Free energy of a three-state model with exclusions on the square lattice

Each site of the infinite square lattice is in one of the states a, b, c. Nearest neighbours may not form the pairs bc or cc, in either order. The states have activities (1, 2, 3). Bound κ = lim Z^(1/N), where Z sums these weights on a rectangle of N sites with free boundaries. The free energy per site is −kT ln κ.

Bounds are rounded outwards (lower ones down, upper ones up). Gaps and percentages come from the printed numbers.

Let λₙ and μₙ be the growth factors of Z per row on an open strip and on a cylinder, with rows of n sites. Building Z column by column instead uses a matrix S that is symmetric, because the weights are mirror symmetric. Rayleigh's principle for S, with half of a strip as trial vector, gives κ^(n−m) ≥ λₙ/λₘ for odd m < n, and tr Sⁿ gives κⁿ ≤ μₙ for even n (Calkin–Wilf).

Each growth factor is the top eigenvalue of a transfer matrix T. Rows equivalent under spatial symmetry form one class. Entry (i, j) sums the weights of all rows of class j that can follow one of class i. Rows that are forbidden, or that nothing can follow, are left out.

Strip of 1, on a, b, c: T = [1 2 3; 1 2 0; 1 0 0] has the characteristic factor x³ − 3x² − 3x + 6, so λ₁ ≈ 3.3615.
Strip of 2, on aa, ab, ac, bb: T = [1 4 6 4; 1 4 3 4; 1 2 3 0; 1 4 0 4] has the characteristic factor x³ − 12x² + 15x + 54, so λ₂ ≈ 9.9460. Closing it changes nothing, so μ₂ = λ₂.
Strip of 3, on aaa, aab, aac, aba, abb, aca, bab, bac, bbb, cac: T = [1 4 6 2 8 3 4 12 8 9; 1 4 3 2 8 3 4 6 8 0; 1 2 3 2 4 3 0 0 0 0; 1 4 6 2 8 0 4 12 8 9; 1 4 3 2 8 0 4 6 8 0; 1 4 6 0 0 0 4 12 0 9; 1 4 0 2 8 3 4 0 8 0; 1 2 0 2 4 3 0 0 0 0; 1 4 0 2 8 0 4 0 8 0; 1 0 0 2 0 3 0 0 0 0] maps (42, 36, 14, 40, 34, 20, 32, 13, 30, 6) to (1260, 1086, 432, 1200, 1026, 608, 966, 390, 906, 182), so 1260/42 ≤ λ₃ ≤ 432/14. Numerically, λ₃ ≈ 30.179.
Cylinder of 3, on aaa, aab, aac, abb, bbb: T = [1 6 9 12 8; 1 6 6 12 8; 1 4 6 4 0; 1 6 3 12 8; 1 6 0 12 8] has the characteristic factor x³ − 33x² + 117x + 486, so μ₃ ≈ 28.249.
Strip of 4, on aaaa, aaab, aaac, aaba, aabb, aaca, abab, abac, abba, abbb, acab, acac, baab, baac, babb, bbac, bbbb, caac: T = [1 4 6 4 8 6 8 12 4 16 12 18 4 12 16 24 16 9; 1 4 3 4 8 6 8 6 4 16 12 9 4 6 16 12 16 0; 1 2 3 4 4 6 4 6 4 8 6 9 0 0 0 0 0 0; 1 4 6 4 8 3 8 12 4 16 6 9 4 12 16 24 16 9; 1 4 3 4 8 3 8 6 4 16 6 0 4 6 16 12 16 0; 1 4 6 2 4 3 4 6 0 0 6 9 4 12 8 12 0 9; 1 4 3 4 8 3 8 6 4 16 6 9 4 6 16 12 16 0; 1 2 3 4 4 3 4 6 4 8 6 9 0 0 0 0 0 0; 1 4 6 4 8 0 8 12 4 16 0 0 4 12 16 24 16 9; 1 4 3 4 8 0 8 6 4 16 0 0 4 6 16 12 16 0; 1 4 3 2 4 3 4 6 0 0 6 9 4 6 8 12 0 0; 1 2 3 2 0 3 4 6 0 0 6 9 0 0 0 0 0 0; 1 4 0 4 8 6 8 0 4 16 12 0 4 0 16 0 16 0; 1 2 0 4 4 6 4 0 4 8 6 0 0 0 0 0 0 0; 1 4 0 4 8 3 8 0 4 16 6 0 4 0 16 0 16 0; 1 2 0 4 4 3 4 0 4 8 6 0 0 0 0 0 0 0; 1 4 0 4 8 0 8 0 4 16 0 0 4 0 16 0 16 0; 1 0 0 4 0 6 0 0 4 0 0 0 0 0 0 0 0 0] maps (52, 46, 18, 49, 43, 22, 44, 18, 46, 41, 20, 9, 40, 16, 38, 15, 36, 6) to (4776, 4203, 1695, 4509, 3936, 2055, 4017, 1629, 4242, 3750, 1851, 847, 3684, 1452, 3498, 1386, 3312, 564), so 1629/18 ≤ λ₄ ≤ 1695/18. Numerically, λ₄ ≈ 91.836.
Cylinder of 4, on aaaa, aaab, aaac, aabb, abab, abac, abbb, acac, bbbb: T = [1 8 12 16 8 24 32 18 16; 1 8 9 16 8 18 32 9 16; 1 6 9 8 4 12 8 9 0; 1 8 6 16 8 12 32 0 16; 1 8 6 16 8 12 32 9 16; 1 6 6 8 4 12 8 9 0; 1 8 3 16 8 6 32 0 16; 1 4 6 0 4 12 0 9 0; 1 8 0 16 8 0 32 0 16] maps (51, 48, 20, 45, 46, 19, 43, 10, 41) to (4431, 4167, 1725, 3903, 3993, 1665, 3729, 865, 3555), so 1725/20 ≤ μ₄ ≤ 1665/19. Numerically, μ₄ ≈ 86.773.

Each eigenvalue lies between a Rayleigh quotient and the largest ratio (Tv)ᵢ/vᵢ of a positive vector (Collatz–Wielandt), and what follows uses those enclosures unrounded, or the exact values. The table takes the best m, and gives the least gap so far in ln κ over the estimated entropy, Δ ≈ 0.672 per site.
n | m | κ ≥ | κ ≤ | gap/Δ | time
2 | 1 | 2.9588 | 3.1538 | 9.5% | <0.01 s
3 | 1 | 2.9963 | – | 7.6% | <0.01 s
4 | 3 | 3.0430 | 3.0521 | 0.44% | <0.01 s
5 | 3 | 3.0450 | – | 0.35% | <0.01 s
6 | 5 | 3.04800 | 3.04866 | 0.032% | 0.01 s
7 | 5 | 3.04816 | – | 0.024% | <0.01 s
8 | 7 | 3.048420 | 3.048474 | 0.0026% | 0.08 s
9 | 7 | 3.048434 | – | 0.0020% | 0.06 s
10 | 9 | 3.0484571 | 3.0484616 | 0.00022% | 1 s
11 | 9 | 3.0484583 | – | 0.00016% | 0.8 s
12 | 11 | 3.04846029 | 3.04846068 | 1.9×10⁻⁵% | 12 s

Parity matters here: μ₃^(1/3) = 3.0456 is below κ. In ln κ, the row n = 4 lies 0.27% of Δ below the best lower bound and 0.18% above the best upper one, whereas the naive λ₄^(1/4) = 3.096 lies 2.3% above the upper.

Altogether 1.11463664 ≤ ln κ ≤ 1.11463677. Averaging each interaction independently, like Pauling, gives κ ≈ 6 × (5/12)² = 1.0417, whose logarithm lies 160% of Δ below the lower bound.